A particle in a polyomino of 15 squares with three partitions

· · A B · ·
· C D E F G
· H I J K L
M N O · · ·

A to O are unit squares. Walls of zero thickness stand between D and E, between E and F and between H and N. Bound the lowest eigenvalue λ of the continuum −∇² in the lettered region, with ψ = 0 on its walls. Which shared edges matter most to the lower bound?

Bounds are rounded outwards (lower ones down, upper ones up). Gaps and losses come from the printed bounds.

Enlarging the region lowers λ, so the enclosing 6×4 box gives λ ≥ π²(1/36 + 1/16) ≥ 0.8910. Rounding it into a disc of the same area 15 also lowers it (Faber–Krahn), so λ ≥ 2.4048²π/15 ≥ 1.211. Along a wall-to-wall chord of length ℓ, the kinetic energy is at least π²/ℓ² per unit probability. Summed over the axis-parallel chords through a point, 1/ℓ² is 1/25 + 1/16 = 41/400 in I; 1/25 + 1/9 = 34/225 in J; 1/16 + 1/9 = 25/144 in O; 1/25 + 1/4 = 29/100 in H, K and L; 1/16 + 1/4 = 5/16 in A and D; 1/9 + 1/4 = 13/36 in B; and no less in C, E, F, G, M and N. So λ ≥ 41π²/400 ≥ 1.011.

The inscribed 2×2 rectangle CDHI gives λ ≤ π²/2 ≤ 4.935. A better trial state mixes the normalized ground states of four rectangles, each extended by zero: u₁ on CDHI (2×2, level 4.935), u₂ on FGKL (2×2, level 4.935), u₃ on HIJKL (5×1, level 10.27) and u₄ on ADIO (1×4, level 10.49). Where they overlap, (∫uᵢuⱼ, ∫∇uᵢ·∇uⱼ) is (0.273, 0.784) for u₁u₃ and u₂u₃; (0.509, 1.58) for u₁u₄; (0.264, 0.268) for u₃u₄. These are rounded to the safe side, and ψ = 5u₁ + 2u₂ + u₃ + u₄ has ∫ψ² ≥ 40.44 and ∫|∇ψ|² ≤ 191.187, so λ ≤ 4.728.

Hersch's method gives each shared edge its own number p, and adds p∫ψ² over that edge to the energy on one side and −p∫ψ² on the other, which changes nothing in total. Each square then separates into intervals with these Robin coefficients at their ends (∞ at walls), and λ is at least the lowest square's level. The table gives each interval's two coefficients and its ground state, with rounded constants and coordinates measured within the square, and adds up the exact levels, each rounded down.

square | x ends: ground state | y ends: ground state | level ≥
A | (∞, 1.4): sin(2.15x) | (−1.3, ∞): sinh(0.978(1−y)) | 4.61 − 0.96 = 3.65
B | (−1.4, ∞): sinh(1.14(1−x)) | (1.5, ∞): sin(2.17(1−y)) | −1.31 + 4.72 = 3.41
C | (∞, −0.6): sin(1.05x) | (−0.1, ∞): sin(1.50(1−y)) | 1.10 + 2.26 = 3.36
D | (0.6, ∞): sin(1.88(1−x)) | (−0.6, 1.3): sinh(0.255(1−y) + 0.20) | 3.53 − 0.07 = 3.46
E | (∞, ∞): sin(πx) | (−2.4, −1.5): cosh(2.52(1−y) − 0.68) | 9.86 − 6.38 = 3.48
F | (∞, 0.8): sin(1.96x) | (−1.1, ∞): sinh(0.553(1−y)) | 3.83 − 0.31 = 3.52
G | (−0.8, ∞): sin(0.759(1−x)) | (0.2, ∞): sin(1.69(1−y)) | 0.57 + 2.85 = 3.42
H | (∞, −0.7): sin(0.921x) | (∞, 0.1): sin(1.63y) | 0.84 + 2.66 = 3.50
I | (0.7, 1.4): cos(1.31x − 0.49) | (1.6, 0.6): cos(1.31y − 0.88) | 1.71 + 1.72 = 3.43
J | (−1.4, 0.8): cosh(1.45(1−x) + 0.62) | (∞, 2.4): sin(2.36y) | −2.09 + 5.58 = 3.49
K | (−0.8, 0.5): cosh(0.880(1−x) + 0.65) | (∞, 1.1): sin(2.06y) | −0.78 + 4.24 = 3.46
L | (−0.5, ∞): sin(1.17(1−x)) | (∞, −0.2): sin(1.43y) | 1.35 + 2.05 = 3.40
M | (∞, −2.5): sinh(2.46x) | (∞, ∞): sin(πy) | −6.08 + 9.86 = 3.78
N | (2.5, −2.5): exp(2.5x) | (∞, ∞): sin(πy) | −6.25 + 9.86 = 3.61
O | (2.5, ∞): sin(2.38(1−x)) | (∞, −1.6): sinh(1.43y) | 5.66 − 2.04 = 3.62

Hence λ ≥ 3.36, set by C. Subdividing tightens this. Each row below uses the optimal p on its grid for the lower bound, and Rayleigh–Ritz with piecewise biquadratic functions for the upper one. Graded parts grow as 1:3:5:… from both ends.

parts per side | numbers p | functions | lower | upper | gap/upper | time
1 | 17 | 34 | 3.46 | 4.19 | 17% | 9 ms
2 equal | 94 | 188 | 3.65 | 4.11 | 11% | 20 ms
4 equal | 428 | 856 | 3.81 | 4.06 | 6.2% | 40 ms
8 equal | 1816 | 3632 | 3.91 | 4.04 | 3.2% | 0.2 s
8 graded | 1816 | 3632 | 3.968 | 4.021 | 1.3% | 0.2 s
16 graded | 7472 | 14944 | 4.000 | 4.017 | 0.42% | 0.8 s

The certificate's 3.36 closes 77% of the gap between Faber–Krahn's 1.211 and the upper bound 4.017.

The undivided squares give 3.465 with optimal p. Here one edge at a time is held at p = 0, a plain Neumann cut, and the others are re-optimized.

edge | size of its best p | λ ≥ | loss
I–O | 1.65 | 2.874 | 0.591
I–J | 1.42 | 2.906 | 0.559
E–J | 2.42 | 3.024 | 0.441
H–I | 0.69 | 3.216 | 0.249
N–O | 2.53 | 3.228 | 0.237
D–I | 0.60 | 3.243 | 0.222
C–D | 0.59 | 3.295 | 0.170
A–D | 1.35 | 3.301 | 0.164
A–B | 1.37 | 3.410 | 0.055
F–K | 1.10 | 3.440 | 0.025
J–K | 0.81 | 3.444 | 0.021
B–E | 1.44 | 3.448 | 0.017
F–G | 0.76 | 3.461 | 0.004
C–H | 0.07 | 3.464 | 0.001

No other edge costs more than the last row. The largest p, 2.56 at M–N, isn't the most needed: its two squares hold 0.2% of the best trial state, and those of I–O hold 39%.